Pairing of 21 active neutrons in orbits of a spherical Nilsson potential: quasi-spin bounds

Above a frozen core, the model keeps five levels (0f7/2, 1p3/2, 0f5/2, 1p1/2, 0g9/2) at ε = 0, 2.6, 3.3, 4, 7 MeV, with room for 4, 2, 3, 1, 5 time-reversed pairs. Of the 21 neutrons, one in 0f5/2 stays unpaired (seniority 1), and its fixed energy 3.3 is left out. With p_j pairs in level j, and S₊ = Σ S_j₊ creating a pair in any state,
H = 5.2 p₂ + 6.6 p₃ + 8 p₄ + 14 p₅ − G S₊S₋, G = 0.25 MeV.
Bound the lowest energy E in this sector.

Bounds are rounded outwards (lower ones down, upper ones up), and the terms that go into them to the safe side. Gaps come from the printed numbers, unless stated otherwise.

Blocking leaves Ω = 4, 2, 2, 1, 5 places for 10 pairs. The levels are quasi-spins 2, 1, 1, 1/2, 5/2, with S_j₊S_j₋ = p_j(Ω_j − p_j + 1). The Fermi sea p = (4, 2, 2, 1, 1) gives E ≤ 45.6 − 0.25·(4·1 + 2·1 + 2·1 + 1·1 + 1·5) = 42.1. The total quasi-spin is ≤ 7, so its Casimir gives S₊S₋ ≤ 10·5 = 50 and E ≥ 45.6 − 0.25·50 = 33.1. The state φ that attains 50 fills each level to 5/7, and has energy (5/7)·101.6 − 12.5 ≤ 60.072.

Barta. No off-diagonal element of H is positive, so E is at least the least local energy Hψ/ψ of any ψ > 0. With the amplitude Π x_j^p_j on each placement of the 10 pairs, Hψ/ψ = Σ 2ε_j p_j − G[10 + (Σ p_j/x_j)(Σ (Ω_j − p_j) x_j)]. For x = 1, 0.66, 0.569, 0.509, 0.101, the five lowest of the 45 fillings p and the highest are
(4, 2, 2, 1, 1): 45.6 − 0.25·(10 + 22.4109·0.404) ≥ 40.836
(4, 1, 0, 0, 5): 75.2 − 0.25·(10 + 55.0202·2.307) ≥ 40.967
(4, 0, 1, 0, 5): 76.6 − 0.25·(10 + 55.2625·2.398) ≥ 40.970
(1, 2, 2, 0, 5): 93.6 − 0.25·(10 + 57.0502·3.509) ≥ 41.052
(3, 0, 2, 0, 5): 83.2 − 0.25·(10 + 56.0199·2.829) ≥ 41.079
(2, 2, 2, 1, 3): 73.6 − 0.25·(10 + 40.2129·2.202) ≥ 48.962
So E ≥ 40.836.

Two-level pieces. Write H as a sum of four pieces, each with one step of the spectrum and a share of G, so that E is at least the sum of their minima. With q pairs above level k, a piece is tridiagonal in q, for two quasi-spins that Perron–Frobenius makes maximal.
k | piece | quasi-spins | q | lowest ≥
1 | 5.2 q − 0.00025 S₊S₋ | 2, 5 | 6 to 10 | 31.1914
2 | 1.4 q − 0.00025 S₊S₋ | 3, 4 | 4 to 8 | 5.5934
3 | 1.4 q − 0.03225 S₊S₋ | 4, 3 | 2 to 6 | 2.1332
4 | 6 q − 0.21725 S₊S₋ | 9/2, 5/2 | 1 to 5 | 2.0927
Piece 1 has diagonal (31.1915, 36.3915, 41.5925, 46.7945, 51.9975) and off-diagonal −0.00025·(√112, 12, √108, √40). Shifted by −31.1914, its pivots are 0.000100, 5.13, 10.4, 15.6, 21 > 0.
Piece 2 has diagonal (5.5935, 6.9925, 8.3925, 9.7935, 11.1955) and off-diagonal −0.00025·(√120, √180, √168, √96). Shifted by −5.5934, its pivots are 0.000100, 1.32, 2.80, 4.20, 5.6 > 0.
Piece 3 has diagonal (2.2195, 3.3615, 4.6325, 6.0325, 7.5615) and off-diagonal −0.03225·(√96, √168, √180, √120). Shifted by −2.1332, its pivots are 0.0863, 0.0713, 0.0499, 0.147, 4.6 > 0.
Summing all four, E ≥ 41.010.

Pair vibrations (RPA). Close the lowest four levels, with nine pairs and energy 31.6. Let b = S_j₋/√Ω_j above and S_j₊/√Ω_j below. Then b†b is at most the number of excitations and [b, b†] ≤ 1, so Bogoliubov's sum of squares for true bosons, if stable, still bounds H from below. The modes solve
4/z + 2/(z − 5.2) + 2/(z − 6.6) + 1/(z − 8) + 5/(14 − z) = 1/0.25.
At z = 12.2098 the left side is at most 0.32761 + 0.28532 + 0.35652 + 0.23755 + 2.79299 < 1/0.25, so this chemical potential is stable, and the roots below that are ≤ 0.8751, 5.5929, 7.2517 and 8.8707. Their shifts from the closed levels give the zero-point energy, and the extra pair counts at the chemical potential, so E ≥ 31.6 + 12.2098 − (0.8751 − 0) − (5.5929 − 5.2) − (7.2517 − 6.6) − (8.8707 − 8) ≥ 41.019.

Cauchy–Schwarz. Here the hole ordering S₊S₋ = S₋S₊ + 6 does better. With weights w = 0.07316, 0.05905, 0.07074, 0.04411, 0.75294 of sum 1, S₋S₊ ≤ Σ S_j₋S_j₊/w_j, so H ≥ Σ f_j(p_j) − 1.5 with convex f_j:
f₁ = −(0.25/0.07316)(p + 1)(4 − p), increments −6.834, 0, 6.834, 13.669
f₂ = 5.2 p − (0.25/0.05905)(p + 1)(2 − p), increments 5.200, 13.667
f₃ = 6.6 p − (0.25/0.07074)(p + 1)(2 − p), increments 6.600, 13.668
f₄ = 8 p − (0.25/0.04411)(p + 1)(1 − p), increments 13.668
f₅ = 14 p − (0.25/0.75294)(p + 1)(5 − p), increments 13.004, 13.668, 14.332, 14.996, 15.660
The 10 smallest increments end at 13.668 (next: 13.669) and give p = (3, 2, 2, 1, 2), so E ≥ −13.6687 + 10.4 + 13.2 + 8 + 25.0117 − 1.5 ≥ 41.4430.

The projected BCS state (S₁₊ + 0.63 S₂₊ + 0.53 S₃₊ + 0.43 S₄₊ + 0.049 S₅₊)¹⁰|blocked⟩/10! has a squared norm of about 3.05×10⁻⁵, the t¹⁰ coefficient of (1 + t)⁴ (1 + 0.3969 t)² (1 + 0.2809 t)² (1 + 0.1849 t) (1 + 0.002401 t)⁵. It has ⟨p⟩ ≈ 3.98, 1.98, 1.97, 0.976, 1.10 and, from unrounded values, Σ 2ε_j⟨p_j⟩ ≤ 46.44194 and ⟨S₊S₋⟩ ≥ 19.91496, so E ≤ 46.44194 − 0.25·19.91496 ≤ 41.4632. Barta's least and greatest local energies Hψ/ψ for a converged ψ > 0 (45 components, 10 ms) give 41.4591 ≤ E ≤ 41.4592, with ⟨p⟩ ≈ 3.98, 1.98, 1.97, 0.975, 1.10. That upper bound is a gain of 0.6408 MeV on the sea, of which this projected state misses 0.62%.

The column G = 0.25 gives the gap from each lower bound above to 41.4592, as a share of that gain. The other two use their own gains, and retuned, unrounded bounds.
method | G = 0.0625 | G = 0.25 | G = 1 | time
Casimir | 6976% | 1304% | 128% | <1 ms
Barta | 138% | 97% | 10% | 60 ms
two-level pieces | 65% | 70% | 12% | 0.2 s
bosons | 29% | 69% | 73% | 90 ms
Cauchy–Schwarz | 0.066% | 2.5% | 41% | 60 ms